Exactly solvable pieces for the mixed-spin (1, 1/2) Heisenberg model on a 1/4-depleted simple cubic lattice, J = (1/2, 1, 1/4, 1)

Spins 1 (A and C sites) and 1/2 (B sites) sit on an infinite simple cubic lattice with 1/4 of its sites removed. Its 3D cell has six sites (A1, A2, B1, B2, C1, C2), and C1(−1,0,0) is C1 shifted by (−1,0,0) cells. Each cell's twelve bonds form four symmetry classes:
class 1, J₁ = 1/2: A1–C1, A1–C1(−1,0,0), A2–C2, A2–C2(1,0,0) (making chains)
class 2, J₂ = 1: A1–B2, A1–B2(0,−1,0), A2–B1, A2–B1(0,1,0) (making chains)
class 3, J₃ = 1/4: A1–B1, A2–B2 (making dimers)
class 4, J₄ = 1: B1–C1(0,0,1), B2–C2(0,0,−1) (making dimers)
H = Σ J Sᵢ·Sⱼ counts each bond once, with ħ = 1. Bound the ground-state energy per site, e.

Decimal bounds are rounded outwards (lower ones down, upper ones up). Gaps and percentages come from the printed numbers.

Let cₖ be the mean of ⟨S·S⟩ over class k. The classes have 2/3, 2/3, 1/3 and 1/3 bonds per site, so e = (1/3)c₁ + (2/3)c₂ + (1/12)c₃ + (1/3)c₄. An operator inequality on a small piece, averaged over its symmetry copies, constrains c₁, c₂, c₃ and c₄ in any state. Minimizing e under such constraints gives a lower bound. A piece's sites are numbered as listed, and a sum of spins shares its letter with its quantum number.

Single bonds allow −2 ≤ c₁ ≤ 1 for spins 1 and 1 and −1 ≤ c₂, c₃, c₄ ≤ 1/2 for spins 1/2 and 1, so e ≥ −7/4, with the optimum c = (−2, −1, −1, −1).

Stars.
(a) On the three-arm star {B1, A2, A2(0,−1,0), C1(0,0,1)}, K = S₂+S₃+S₄ and T = S₁+K give S₁·K = (1/2)T(T+1) − (1/2)K(K+1) − 3/8, with minimum −2 at (K, T) = (3, 5/2) (next −3/2 at (2, 3/2), then −1 at (1, 1/2)). Its bonds 1–2, 1–3 (class 2) and 1–4 (class 4) give 2c₂ + c₄ ≥ −2, which the last optimum's −3 violates.
(b) On the three-arm star {C1, B1(0,0,−1), A1, A1(1,0,0)}, K = S₂+S₃+S₄ and T = S₁+K give S₁·K = (1/2)T(T+1) − (1/2)K(K+1) − 1, with minimum −7/2 at (K, T) = (5/2, 3/2) (next −5/2 at (3/2, 1/2)). Its bonds 1–3, 1–4 (class 1) and 1–2 (class 4) give 2c₁ + c₄ ≥ −7/2, which the last optimum's −5 violates.
(c) On the four-arm star {A1, B2, B2(0,−1,0), C1, C1(−1,0,0)}, K = S₂+S₃+S₄+S₅ and T = S₁+K give S₁·K = (1/2)T(T+1) − (1/2)K(K+1) − 1, with minimum −4 at (K, T) = (3, 2) (next −3 at (2, 1), then −2 at (1, 0)). Its bonds 1–4, 1–5 (class 1) and 1–2, 1–3 (class 2) give 2c₁ + 2c₂ ≥ −4, which the last optimum's −6 violates.
(d) On the four-arm star {B1, A1, A2, A2(0,−1,0), C1(0,0,1)}, K = S₂+S₃+S₄+S₅ and T = S₁+K give S₁·K = (1/2)T(T+1) − (1/2)K(K+1) − 3/8, with minimum −5/2 at (K, T) = (4, 7/2) (next −2 at (3, 5/2), then −3/2 at (2, 3/2)). Its bonds 1–3, 1–4 (class 2), 1–2 (class 3) and 1–5 (class 4) give 2c₂ + c₃ + c₄ ≥ −5/2, which the last optimum's −4 violates.
By (a), (b), (c) and (d), e = (1/6)(2c₂ + c₄) + (1/12)(2c₁ + c₄) + (1/12)(2c₁ + 2c₂) + (1/12)(2c₂ + c₃ + c₄) ≥ −1/3 − 7/24 − 1/3 − 5/24 = −7/6, now at c = (−11/8, −5/8, −1/2, −3/4).

Complete multipartite pieces.
(e) On the square {B1, B2, A1, A2} (opposite corners first), K = S₁+S₂, L = S₃+S₄ and T = K+L give K·L = (1/2)T(T+1) − (1/2)L(L+1) − (1/2)K(K+1), with minimum −3 at (K, L, T) = (1, 2, 1) (next −2 at (1, 1, 0)). Its bonds 1–4, 2–3 (class 2) and 1–3, 2–4 (class 3) give 2c₂ + 2c₃ ≥ −3, which the last optimum's −9/4 satisfies.
They gain nothing, as c = (−11/8, −5/8, −1/2, −3/4) still satisfies the one inequality kept for these pieces.

Trial states give upper bounds.
Put B1, B2, C1 and C2 down and A1 and A2 up, reversing with each step along the third axis. Then 4 of 4, 4 of 4, 2 of 2 and 2 of 2 bonds are antiparallel, so c = (−1, −1/2, −1/2, −1/2) and e ≤ −7/8 = −0.875.
On each antiparallel bond of class 1, 2 or 4, with i up and j down, now apply exp(−2iθ SˣᵢSʸⱼ), and write s = sin θ, u = cos θ. These gates commute, and a partner of spin S shortens a site's mean spin by u^(2S). Summing 2S over a site's partners gives m = 6 (A1, A2, B1, B2) and 5 (C1, C2). With g = uᵐ⁻¹, a gated bond's ⟨S·S⟩ is multiplied by gᵢgⱼ + s(gᵢ + gⱼ), and any other's by u^(2S) for each partner that its ends don't share:
  c₁ = −u⁹ − su⁴ − su⁵
  c₂ = −(1/2)u¹⁰ − su⁵
  c₃ = −(1/2)u¹²
  c₄ = −(1/2)u⁹ − (1/2)su⁴ − (1/2)su⁵
At s = 0.18, c ≈ (−1.1965, −0.5899, −0.4103, −0.5983) and e ≤ −1.0257.

Each row keeps the pieces above it, except in the last column. Gaps run from the exact fractions above to the −1.0257 of the gated state, relative to its magnitude.
pieces added | inequalities kept for these pieces (the strongest for each left side) | e ≥ | gap | e ≥ from these and single bonds
single bonds | 8 | −1.7500 | 71% | −1.7500
stars | 20 | −1.1667 | 14% | −1.1667
complete multipartite pieces | 1 | −1.1667 | 14% | −1.7084
The last column also rests on:
  for complete multipartite pieces, e = (1/3)c₁ + (7/12)c₂ + (1/3)c₄ + (1/24)(2c₂ + 2c₃) ≥ −2/3 − 7/12 − 1/3 − 1/8 = −41/24
Of the inequalities kept in all rows together, 16 aren't printed above, as no bound in the table needs them.

So −1.1667 ≤ e ≤ −1.0257. The gated state leaves slack 0.2219 in (a), 0.5087 in (b), 0.4272 in (c) and 0.3116 in (d). Multiplied by 1/6, 1/12, 1/12 and 1/12, that is 26%, 30%, 25% and 18% of the gap of 0.1410 (99% in all, owing to rounding). With e ≤ −1.0257, the inequalities above force −1.558 ≤ c₁ ≤ −0.952; c₂ ≤ −0.301; c₄ ≤ 0.048.

Varying J₄ alone also uses:
  2c₂ ≥ −3/2, from equal weights on the two-arm star {B1, A2, A2(0,−1,0)}
  2c₂ + c₃ ≥ −2, from equal weights on the three-arm star {B1, A1, A2, A2(0,−1,0)}
The bound is then a broken line:
J₄ | optimal c | e ≥
0 to 1/2 | (−5/4, −3/4, −1/2, −1/2) | −23/24 − (1/6)J₄
1/2 to 3/2 | (−11/8, −5/8, −1/2, −3/4) | −11/12 − (1/4)J₄
3/2 to 2 | (−5/4, −1/2, −1/2, −1) | −19/24 − (1/3)J₄